A Landau-level droplet of seven bosons at L = 42 with V₀ and V₂ repulsion: bounds from smaller clusters

Seven bosons in the plane are restricted to one Landau level, with orbitals of angular momentum 0, 1, 2, … and total angular momentum L = 42, which leaves 8,033 states. A pair of relative angular momentum m (even) has the energy V_m = 1 at m = 0, 0.5 at m = 2 and 0 beyond. Bound the least interaction energy E.

Bounds are rounded outwards (lower ones down, upper ones up), the certificate's constant down, and the first term of each S(x) up. Gaps come from the printed numbers.

The energy is Σ V_m n_m, where n_m ≥ 0 is the mean number of pairs with that m, so conditions on the n_m bound it from below. The m of the 21 pairs sum to 7/2 times the part of L that isn't in the centre of mass, so Σ m n_m ≤ 7·42/2 = 147, a mean m ≤ 7. That allows n₄ = 21, so it gives only E ≥ 0.

The guiding-centre structure factor at wave number √x is a mean square. Averaged over directions, that says S(x) = 3.5 exp(x/2) + Σ n_m L_m(x) ≥ 0, with Laguerre's L_m. With the first term rounded up, that optimum has S(0.8) ≈ 5.23 + 21·(−0.604) ≈ −7.5. Imposing it at 19 points up to x = 5 gives 0.57, at n₀ ≈ 0.577, n₄ ≈ 14.10, n₁₄ ≈ 5.28 and n₁₆ ≈ 1.04 (rounded afterwards). The rounded certificate is V_m ≥ 0.4177 − 0.03689 m + 0.5628 L_m(0.6) + 0.01943 L_m(1) for m = 0, 2, …, 42, so E ≥ 21·0.4177 − 0.03689·147 − 0.5628·4.73 − 0.01943·5.78 ≥ 0.57.

Clusters give another bound. Let e_k(M) be the least energy of k particles with angular momentum M. Any k of the seven have the same energy per pair as the whole, and a mean internal M ≤ 42(k − 1)/6, so the lower convex hull of e_k over all M ≤ 42 bounds that energy. Only M near the mean are listed, but the hull also takes in the others, bounded by diagonalization or by the hull for k − 1.
k = 3, mean M ≤ 14: the bound on e₃(12) is already 0, so there is no gain.
k = 4, mean M ≤ 21: for M = 16 to 26, e₄ ≥ 0.5389, 0.5389, 0.5354, 0.5354, 0.1596, 0.1596, 0.1596, 0.1596, 0, 0, 0. The hull rests on M = 20 and 24, so E ≥ (21/6)·[(3/4)·0.1596 + (1/4)·0] ≥ 0.41.
k = 5, mean M ≤ 28: for M = 23 to 33, e₅ ≥ 1.2791, 1.141, 0.9999, 0.9999, 0.8189, 0.7822, 0.7822, 0.4755, 0.4755, 0.3893, 0.3893. The hull rests on M = 25 and 30, so E ≥ (21/10)·[(2/5)·0.9999 + (3/5)·0.4755] ≥ 1.43.

From above, the best single configuration, in the orbitals 0² 7⁴ 14¹ (exponents are occupations), has n₀, n₂, …, n₁₄ ≈ 2.83, 3.74, 5.79, 2.35, 1.25, 0.96, 1.15, 1.71 and, from all its unrounded n_m, E ≤ 4.70. Diagonalization gives 1.26, 2.27, 7.08, 2.37, 1.84, 1.37, 1.49, 1.36 and E ≤ 2.40.
bound | largest matrix | E ≥ | gap/2.40 | time
pairs | 1 | 0.00 | 100% | –
pairs and S(x) | 1 | 0.57 | 76% | 30 ms
k = 3 | 40 | 0.00 | 100% | 20 ms
k = 4 | 206 | 0.41 | 83% | 40 ms
k = 5 | 1469 | 1.43 | 40% | 4 s

For L = 39 to 44, the best of these methods, rerun at each L (reaching k = 5, 5, 5, 5, 5 and 4, with clusters capped at 1,600 states), put E in [1.87, 2.80], [1.73, 2.61], [1.58, 2.61], [1.43, 2.40], [1.29, 2.38], [0.32, 2.21].